Weighted clusters for the spin-1/2 ring-exchange model on the J₁–J₂ square lattice, J = (1, 0.5), K = 0.05

Spins 1/2 sit on the infinite J₁–J₂ square lattice. Its 2D cell has one site (A), and A(1,0) is A shifted by (1,0) cells. Each cell's four bonds form two symmetry classes:
class 1, J₁ = 1: A–A(1,0), A–A(0,1) (first neighbours, making a connected net)
class 2, J₂ = 0.5: A–A(1,1), A–A(1,−1) (second neighbours, making separate nets)
H = Σ J Sᵢ·Sⱼ + K Σ R counts each bond once, with K = 0.05 and ħ = 1. Each cell has a term R on the ring A–A(0,1)–A(1,1)–A(1,0). It is the cyclic permutation of the four spins plus its inverse. Bound the ground-state energy per site, e.

Bounds are rounded outwards (lower ones down, upper ones up). Unless stated otherwise, gaps and percentages come from the printed numbers.

Let c₁, c₂ be the means of ⟨S·S⟩ over each class and r that of ⟨R⟩ over the rings. Then e = 2c₁ + c₂ + 0.05 r. One bond has S·S = −3/4, 1/4 at total spin 0, 1, with levels −0.75, 0.25 in class 1; −0.375, 0.125 in class 2. R lies between −2 and 2. Term by term, e ≥ −2 × 0.75 − 2 × 0.375 − 0.1 = −2.3500.

Any state bounds e from above. These repeat a unit along the given cell vectors, perhaps with commuting or disjoint gates on top, so that interval arithmetic can evaluate them on the infinite lattice.
optimized unit | repeated by | e ≤
four unentangled spins | (2,0) (0,2) | −0.275 + 10⁻⁶
one 16-site cluster | (4,0) (1,4) | −0.4448
one 16-site cluster joined by three 4-site gates | (4,0) (0,4) | −0.4583

For Anderson's cluster bound, spread one cell's total couplings, 2 for c₁, 1 for c₂ and 0.05 for r, over the matching terms in a cluster, to make an operator W. Averaged over its symmetry copies, ⟨W⟩ = e in the ground state, so e ≥ λ for its lowest eigenvalue λ. The weights can be tuned, and other terms added with weights that cancel over equivalent places, since neither changes that average. These are six of 44 clusters tried with tuned weights, each the best trade-off of bound and simplicity in its size range, except V, picked as a weaker contrast:
I, a class-1 bond with four of its ten neighbours: A, A(1,0), A(0,1), A(0,−1), A(1,1), A(1,−1)
II, a tetrahedron with four of its twelve neighbours: A, A(1,0), A(0,−1), A(1,−1), A(−1,−1), A(0,−2), A(−1,0), A(1,−2)
III, A with its eight neighbours and two further sites: A, A(−1,0), A(1,0), A(0,1), A(0,−1), A(−1,1), A(−1,−1), A(1,1), A(1,−1), A(0,2), A(0,−2)
IV, a class-1 bond with its ten neighbours and one further site: A, A(1,0), A(−1,0), A(0,1), A(0,−1), A(2,0), A(1,1), A(1,−1), A(−1,1), A(−1,−1), A(2,1), A(2,−1), A(−2,0)
V, A with its eight neighbours and four further sites: A, A(1,0), A(−1,0), A(0,1), A(0,−1), A(1,1), A(1,−1), A(−1,1), A(−1,−1), A(2,2), A(2,−2), A(−2,2), A(−2,−2)
VI, a class-1 bond with its ten neighbours and four further sites: A, A(1,0), A(−1,0), A(2,0), A(0,1), A(0,−1), A(1,1), A(1,−1), A(−1,1), A(−1,−1), A(2,1), A(2,−1), A(0,2), A(0,−2), A(1,2), A(1,−2)

The table has certified lower bounds on e, with the number of free weights in brackets. The gap is from a row's best bound to the best trial state's energy, relative to 0.4708, that state's depth below the infinite-temperature energy 0.0125.
cluster | sites | bonds by class | equal weights | tuned weights | added pair terms | added four-site terms | gap | seconds
I | 6 | 7+4 | −0.6680 | −0.6087 (2) | none free | −0.5622 (3) | 22% | <0.1
II | 8 | 10+7 | −0.6442 | −0.5260 (9) | −0.5252 (12) | −0.5113 (74) | 11% | 0.2
III | 11 | 14+12 | −0.6305 | −0.5102 (6) | −0.5093 (12) | −0.5003 (115) | 8.9% | 5
IV | 13 | 18+14 | −0.6046 | −0.5039 (18) | −0.5010 (38) | not run | 9.1% | 4
V | 13 | 12+12 | −0.7142 | −0.5165 (3) | −0.5163 (6) | −0.5092 (24) | 11% | 5
VI | 16 | 23+20 | −0.5748 | −0.4963 (13) | −0.4920 (29) | not run | 7.2% | 32
On VI, tuned weights close 67% of the gap from −0.5748 and added pair terms 3.7%. The 11 sites of III beat the 13 of V by 0.0089.

Number the sites of VI from 1 to 16. Each row's terms share its weight evenly.
for | terms | equal weight | mean in a ground state of that W | tuned weight
c₁ | 1–2 | 2/23 | −0.439 | 0.2348
c₁ | 1–3, 2–4 | 4/23 | −0.090 | 0.23
c₁ | 1–5, 1–6, 2–7, 2–8 | 8/23 | −0.228 | 0.6989
c₁ | 3–9, 3–10, 4–11, 4–12 | 8/23 | −0.443 | 0.1323
c₁ | 5–7, 6–8 | 4/23 | −0.372 | 0.2591
c₁ | 5–9, 6–10, 7–11, 8–12 | 8/23 | −0.305 | 0.23
c₁ | 5–13, 6–14, 7–15, 8–16 | 8/23 | −0.155 | 0.1883
c₁ | 13–15, 14–16 | 4/23 | −0.630 | 0.0266
c₂ | 1–7, 1–8, 2–5, 2–6 | 0.2 | 0.074 | 0.4151
c₂ | 1–9, 1–10, 2–11, 2–12 | 0.2 | −0.011 | 0.2259
c₂ | 3–5, 3–6, 4–7, 4–8 | 0.2 | 0.086 | 0.1957
c₂ | 5–15, 6–16, 7–13, 8–14 | 0.2 | 0.076 | 0.1354
c₂ | 9–13, 10–14, 11–15, 12–16 | 0.2 | −0.117 | 0.0279
r | 1–5–7–2, 6–1–2–8 | 0.0125 | 0.804 | 0.0245
r | 2–7–11–4, 3–9–5–1, 8–2–4–12, 10–3–1–6 | 0.025 | 0.226 | 0.0207
r | 5–13–15–7, 14–6–8–16 | 0.0125 | 0.800 | 0.0048
Equal weights let c₁ be −0.630 on 13–15 but −0.090 on the equivalent 1–3. Tuning gives these two terms the weights 0.013 and 0.12, and both means become −0.249 in a mixture of the tuned W's lowest states. For total Sᶻ = 0, 1, 2, 3, 4, W's lowest levels are −0.4963, −0.4963, −0.4963, −0.4745, −0.4411, and no other sector goes below the least of them. With these rounded weights, interval Cholesky factorization proves W ≥ −0.4963, so e ≥ −0.4963.

That optimum still tells apart operators that the lattice makes equivalent. Added terms equalize the sets (a), (b) and (c) in turn, each the best of up to four tried, using ten of the 16 further free weights.
set | added terms | mean just before its turn | weight
(a) | S·S on 3–4 | −0.279 | −0.0156
(a) | S·S on 5–14, 6–13, 7–16, 8–15 | −0.095 | 0.0389
(a) | S·S on 9–11, 10–12 | −0.373 | −0.0233
(b) | S·S on 3–11, 3–12, 4–9, 4–10 | −0.085 | −0.0311
(b) | S·S on 5–16, 6–15, 7–14, 8–13 | −0.005 | 0.0348
(b) | S·S on 9–14, 10–13, 11–16, 12–15 | −0.001 | −0.0037
(c) | S·S on 1–11, 1–12, 2–9, 2–10 | 0.017 | −0.0077
(c) | S·S on 1–15, 1–16, 2–13, 2–14 | 0.017 | 0.0166
(c) | S·S on 3–7, 3–8, 4–5, 4–6 | 0.032 | 0.0134
(c) | S·S on 3–13, 3–14, 4–15, 4–16 | −0.005 | −0.0122
(c) | S·S on 5–8, 6–7 | −0.004 | 0.0058
(c) | S·S on 5–10, 6–9, 7–12, 8–11 | −0.012 | −0.016
(c) | S·S on 9–15, 10–16, 11–13, 12–14 | 0.025 | 0.0001
The 16 earlier weights are now 0.219, 0.2136, 0.6872, 0.0945, 0.2912, 0.2451, 0.2099, 0.0395, 0.4207, 0.2111, 0.192, 0.1466, 0.0296, 0.0223, 0.0205, 0.0072. With this rounding, W ≥ −0.4924, so e ≥ −0.4924, a gain of 0.0039. With unrounded weights, the three steps bring 49%, 40% and 11% of the gain. The table's −0.4920 comes from a separate certificate, with all 29 free weights tuned to seven decimals.

The best lower bound is the table's entry for VI with added pair terms, whose certificate isn't printed. So −0.4920 ≤ e ≤ −0.4583, which is 0.1833 to 0.2170 below the unentangled state's −0.275. Diagonalizing 16 sites with periods (4,0) (0,4) gives an uncertified −0.4995, which the lower bound rules out for the infinite lattice.
uncertified mean | optimum of cluster VI | best trial state | difference × coefficient in e
c₁ | −0.2622 | −0.3193 | −0.1142
c₂ | 0.0143 | 0.1587 | 0.1444
r | 0.3636 | 0.4301 | 0.0033
The last column adds up to 0.0335, which differs from cluster VI's gap of 0.0337 owing to rounding.

Retuning cluster IV, without added terms, at other values of K gives these bounds, beside its uncertified means:
K | e ≥ | c₁ | c₂ | r
−0.55 | −1.0012 | −0.29 | 0.10 | 0.96
−0.35 | −0.8134 | −0.29 | 0.10 | 0.92
−0.15 | −0.6386 | −0.30 | 0.09 | 0.82
0.25 | −0.7058 | −0.11 | −0.18 | −1.24
0.45 | −0.9616 | −0.13 | −0.12 | −1.30
0.85 | −1.4914 | −0.14 | −0.08 | −1.34
Used as a trial state at another K, the original ground state has energy e + (r)(K − 0.05), which can't be below that row's bound. Since e ≤ −0.4583, K = 0.25 gives r ≥ (−0.7058 + 0.4583)/0.2 ≥ −1.238 and K = −0.35 gives r ≤ (−0.8134 + 0.4583)/(−0.4) ≤ 0.888.